Consistent marginals for the spin-½ Heisenberg comb with a field along x

Each cell n ∈ ℤ has spins aₙ and bₙ of length ½ (ħ = 1), and

H = Σₙ [−aₙ·aₙ₊₁ + aₙ·bₙ − 0.5 (aˣₙ + bˣₙ)].

Bound the ground-state energy per cell, e, by requiring a cluster's density matrix to look translation invariant.

Gaps and percentages come from the printed, rounded numbers, unless stated otherwise.

On the consecutive sites a₁, b₁, a₂, b₂, a₃ (written a₁…a₃), sharing each term equally among its copies gives

K = −(1/2) (a₁·a₂ + a₂·a₃) + (1/2) (a₁·b₁ + a₂·b₂) − (1/6) (aˣ₁ + aˣ₂ + aˣ₃) − (1/4) (bˣ₁ + bˣ₂),

whose translates add up to H. The lowest of the 32 levels of K is −0.9232. So e ≥ −0.9232 (bounds are verified and rounded outwards). Averaged over translations, the true state has the same reduced density matrix (marginal) on a₁b₁a₂ and a₂b₂a₃, and minimizing ⟨K⟩ under that condition raises the bound to −0.8334. To see what matters, each row below requires one more operator to have the same mean on all its copies in the cluster. Each was picked for its gain and simplicity, from up to 13 tried at that step. Any last rows that gained almost nothing are left out.

operator | copies' means in the previous optimal density matrix | e ≥ | part of the full gain so far | lost if only this row is dropped (from unrounded values)
aˣₙ | −0.04, 0.07, 0.42 | −0.8553 | 76% | 0.9%
aₙ·aₙ₊₁ | 0.142, 0.208 | −0.8469 | 85% | 1%
aₙ·bₙ | −0.684, −0.642 | −0.8440 | 88% | 5%
aˣₙbˣₙaˣₙ₊₁ | −0.010, −0.018 | −0.8426 | 90% | 4%
bˣₙ | 0.027, −0.006 | −0.8398 | 93% | 3%

The multipliers of these conditions add terms that cancel between translates. Rounded, they give the certificate

K′ = −0.61 a₁·a₂ − 0.39 a₂·a₃ + 0.26 a₁·b₁ + 0.74 a₂·b₂ − 0.08 aˣ₁ − 0.25 aˣ₂ − 0.17 aˣ₃ − 0.09 bˣ₁ − 0.41 bˣ₂ + 0.83 aˣ₁bˣ₁aˣ₂ − 0.83 aˣ₂bˣ₂aˣ₃.

The lowest of the 32 levels of K′ is −0.84113. So e ≥ −0.8412. The last row's −0.8398 uses the multipliers before rounding, and the full −0.8334 uses all the conditions, in separate certificates.

Matrix-product states of bond dimension χ give e ≤ −0.787 (χ = 2), −0.8208 (χ = 4) and −0.8221 (χ = 8 to 32). The best product state found has −0.6250, so the correlation energy is about 0.1971. The table's three lower bounds impose no condition, equal means for the terms of H, and equal marginals. The gap from the third to −0.8221 is given relative to the correlation energy.

best cluster tried of each length | states | no condition | terms of H | marginals | gap | time
a₁b₁a₂ | 8 | −0.978 | −0.881 | −0.881 | 30% | 0.02 s
a₁…b₂ | 16 | −0.867 | −0.867 | −0.867 | 23% | 0.02 s
a₁…a₃ | 32 | −0.9232 | −0.844 | −0.8334 | 5.7% | 0.02 s
a₁…b₃ | 64 | −0.8465 | −0.837 | −0.8334 | 5.7% | 0.06 s
a₁…a₄ | 128 | −0.898 | −0.833 | −0.8253 | 1.6% | 0.3 s
a₁…b₄ | 256 | −0.839 | −0.8297 | −0.8253 | 1.6% | 4 s

Hence −0.8253 ≤ e ≤ −0.8221. The lower bound comes from the marginals on a₁…a₄, by a separate certificate that is not printed. On a₁…b₄, operators outside H close 58% of the gap left at −0.8297.

uncertified mean (a selection) | optimum on 5 spins | on 8 | trial state
aₙ·aₙ₊₁ | 0.150 | 0.135 | 0.126
aₙ·bₙ | −0.683 | −0.690 | −0.696
aˣₙ | 0.001 | 0.000 | 0.000
bˣₙ | 0.000 | 0.000 | 0.000

The optimum has entropy 1.01 bits on a₁…a₃ but 1.22 on a₁b₁a₂, a drop that no translation-invariant state can have. On a₁…b₄ the drop is 0.42 bits.

With coefficient g on O = aˣₙ + bˣₙ, equal marginals within a₁…a₄ and freshly optimized trial states with χ ≤ 16 give:

g | e ≥ | e ≤ | product state | gap | ⟨O⟩ at the optimum | in the trial state
−0.25 | −0.8253 | −0.8221 | −0.5312 | 1.1% | 0.000 | 0.000
−0.5 | −0.8253 | −0.8221 | −0.6250 | 1.6% | 0.000 | 0.000
−0.75 | −0.8575 | −0.8491 | −0.7812 | 12% | 0.295 | 0.331
−1 | −1.000001 | −0.999999 | −1.000000 | too little correlation energy | 0.843 | 1.000
−1.5 | −1.500001 | −1.499999 | −1.500000 | too little correlation energy | 1.000 | 1.000